Two-sided Dirac bounds for a muon bound to a Gaussian Nd nucleus

In the continuum in three dimensions (ħ = c = 1, unit mass), the radial Dirac equations are G′ + κG/r = (1 + E − V)F and F′ − κF/r = (1 − E + V)G, with V = −0.438 erf(0.46r)/r. This models a fixed nucleus with Z = 60, with rounded parameters and no other forces, and mc² is taken as 105.7 MeV. Bound the lowest level above −1 for κ = −1 (1s1/2), κ = −2 (2p3/2) and κ = 1 (2p1/2). Errors are relative to the binding energy 1 − E.

Bounds are rounded outwards (lower ones down, upper ones up). Errors come from the printed numbers.

Eliminating F shows that Q = ∫[(G′ + κG/r)²/(1 + E − V) + (1 − E + V)G²] dr vanishes on an eigenfunction. Its denominator is positive for E > −1, as V ≤ 0. Completing the square with any guess y(r) for −F/G gives Q ≥ ∫(1 + y²)(L − E)G² dr, where L = V + (1 − y² + y′ − 2κy/r)/(1 + y²). So E ≥ inf L. Since Q falls as E rises, any G with Q < 0 at a trial energy under 1 puts a level below it (Talman's minimax). Averages are taken in G². From a simple start, and with coefficients from convex optimization, each step adds the term that does best and can be rounded and proved in interval arithmetic, with near ties going to the shorter formula. A few of the others, picked by rank, are compared with it, using unrounded and uncertified optima. The tables give L at a few radii, the lower bound's error, and the time to round and prove it. Errors are measured from the middle of a validated node count's interval.

Take κ = −1 (1s1/2). As V ≥ −0.438/r, E ≥ √(1 − 0.438²) ≥ 0.8989 (55%).
1. With y = 0.16, L = V + (0.9744 + 0.32/r)/1.0256 ≥ 0.9155, tightest at r ≈ 3.0.
2. Adding e^(−0.5r) removes 87% of the error. That gain would be 82% as large with r/(25 + r²) and 35% with r/(400 + r²). With y = 0.171 − 0.17e^(−0.5r), y′ + 2y/r = 0.342/r + 0.085(r − 4)e^(−0.5r)/r and L ≥ 0.9322, tightest at r ≈ 3.5 and 6.2.
3. Adding e^(−2r) removes 78% of the error. That gain would be 96% as large with 1/(0.5 + r) and 23% with r/√(100 + r²). With y = 0.1684 − 0.201e^(−0.5r) + 0.05e^(−2r), y′ + 2y/r = 0.3368/r + 0.1005(r − 4)e^(−0.5r)/r + 0.1(1/r − 1)e^(−2r) and L ≥ 0.93419, tightest at r ≈ 2.6 and 7.2.
A node count gives 0.93475025 < E < 0.93475026.
step | L(0.9) | L(2.4) | L(4.5) | L(7.5) | L(10) | error | time
1 | 1.0818 | 0.9192 | 0.9224 | 0.9333 | 0.9375 | 30% | 20 ms
2 | 0.9698 | 0.9345 | 0.9324 | 0.9326 | 0.9337 | 3.9% | 90 ms
3 | 0.93528 | 0.93423 | 0.93497 | 0.93423 | 0.93507 | 0.86% | 0.2 s
G = r e^(−0.28r) has ⟨V⟩ ≈ −0.102145 and ⟨0.28²/(1.9364 − V)⟩ ≈ 0.038481, whose sum is below −0.0636, so E ≤ 0.9364 (2.5%). G = r e^(−0.357√(r² + 9)) has ⟨V⟩ ≈ −0.105769178 and ⟨(0.357r/√(9 + r²))²/(1.9347553 − V)⟩ ≈ 0.040524447, whose sum is below −0.0652447, so E ≤ 0.9347553 (0.0077%). The Schrödinger equation gives about 0.935230, rest mass included, which these bounds exclude even without the node count.

Take κ = −2 (2p3/2). As V ≥ −0.438/r, E ≥ √(1 − (0.438/2)²) ≥ 0.97572 (1.8%).
1. With y = 0.1108, L = V + (0.98772336 + 0.4432/r)/1.01227664 ≥ 0.97571, tightest at r ≈ 6.6.
2. Adding r e^(−r) removes 32% of the error. That gain would be 75% as large with r/√(1 + r²). With y = 0.109 − 0.13r e^(−r), y′ + 4y/r = 0.436/r + 0.13(r − 5)e^(−r) and L ≥ 0.97585, tightest at r ≈ 9.3.
3. Adding r/(400 + r²) removes 67% of the error. That gain would be 99% as large with r e^(−0.05r). With y = 0.1052 − 0.099r e^(−r) + 0.17r/(400 + r²), y′ + 4y/r = 0.4208/r + 0.099(r − 5)e^(−r) + 0.17(2000 + 3r²)/(400 + r²)² and L ≥ 0.976048, tightest at r ≈ 3.3, 8.5 and 19.
A node count gives 0.97614588 < E < 0.97614589.
step | L(3) | L(6.4) | L(11) | L(17) | L(30) | error | time
1 | 0.98313 | 0.97572 | 0.97573 | 0.97573 | 0.97574 | 1.8% | 20 ms
2 | 0.97686 | 0.97631 | 0.97589 | 0.97610 | 0.97628 | 1.2% | 0.1 s
3 | 0.976146 | 0.976161 | 0.976076 | 0.976059 | 0.976193 | 0.41% | 0.2 s
G = r² e^(−0.22r) has ⟨V⟩ ≈ −0.04774263 and ⟨0.22²/(1.976176 − V)⟩ ≈ 0.02391763, whose sum is below −0.023824, so E ≤ 0.976176 (0.13%). G = r² e^(−0.219√(r² + 1.44)) has ⟨V⟩ ≈ −0.047072718 and ⟨(0.219r/√(1.44 + r²))²/(1.9761517 − V)⟩ ≈ 0.023224324, whose sum is below −0.0238483, so E ≤ 0.9761517 (0.024%).

Take κ = 1 (2p1/2).
1. With y = −1.362/r + 0.103, y′ − 2y/r = 4.086/r² − 0.206/r and L ≥ 0.9741, tightest at r ≈ 8.5.
2. Adding r/(0.25 + r²) removes 84% of the error. That gain would be 98% as large with 1/(0.5 + r). With y = −1.36/r + 0.109 − 0.086r/(0.25 + r²), y′ − 2y/r = 4.08/r² − 0.218/r + 0.344(1 + 12r²)/(1 + 4r²)² and L ≥ 0.97518, tightest at r ≈ 12.
3. Adding r/√(25 + r²) removes 52% of the error. That gain would be 83% as large with e^(−r). With y = −1.24/r + 0.146 − 0.274r/(0.25 + r²) − 0.0342r/√(25 + r²), y′ − 2y/r = 3.72/r² − 0.292/r + 1.096(1 + 12r²)/(1 + 4r²)² + 0.0342(25 + 2r²)/(25 + r²)^(3/2) and L ≥ 0.975285, tightest at r ≈ 4.3 and 11.
A node count gives 0.97538311 < E < 0.97538312.
step | L(3) | L(6.1) | L(10) | L(16) | L(30) | error | time
1 | 0.9851 | 0.9746 | 0.9742 | 0.9751 | 0.9765 | 5.2% | 70 ms
2 | 0.97646 | 0.97545 | 0.97521 | 0.97525 | 0.97560 | 0.83% | 0.2 s
3 | 0.97659 | 0.975359 | 0.975287 | 0.975307 | 0.975331 | 0.40% | 0.3 s
G = r² e^(−0.22r) has ⟨V⟩ ≈ −0.04774263 and ⟨(3/r − 0.22)²/(1.975412 − V)⟩ ≈ 0.02315428, whose sum is below −0.024588, so E ≤ 0.975412 (0.12%). G = r² e^(−0.227√(r² + 1)) has ⟨V⟩ ≈ −0.048859701 and ⟨(3/r − 0.227r/√(1 + r²))²/(1.975391 − V)⟩ ≈ 0.024250651, whose sum is below −0.024609, so E ≤ 0.975391 (0.032%).

Without the node counts, the best bounds above put E(−2) − E(−1) between 4.364 and 4.436 MeV, and E(1) − E(−2) between −0.092 and −0.069 MeV, which fixes the sign of this spin–orbit splitting.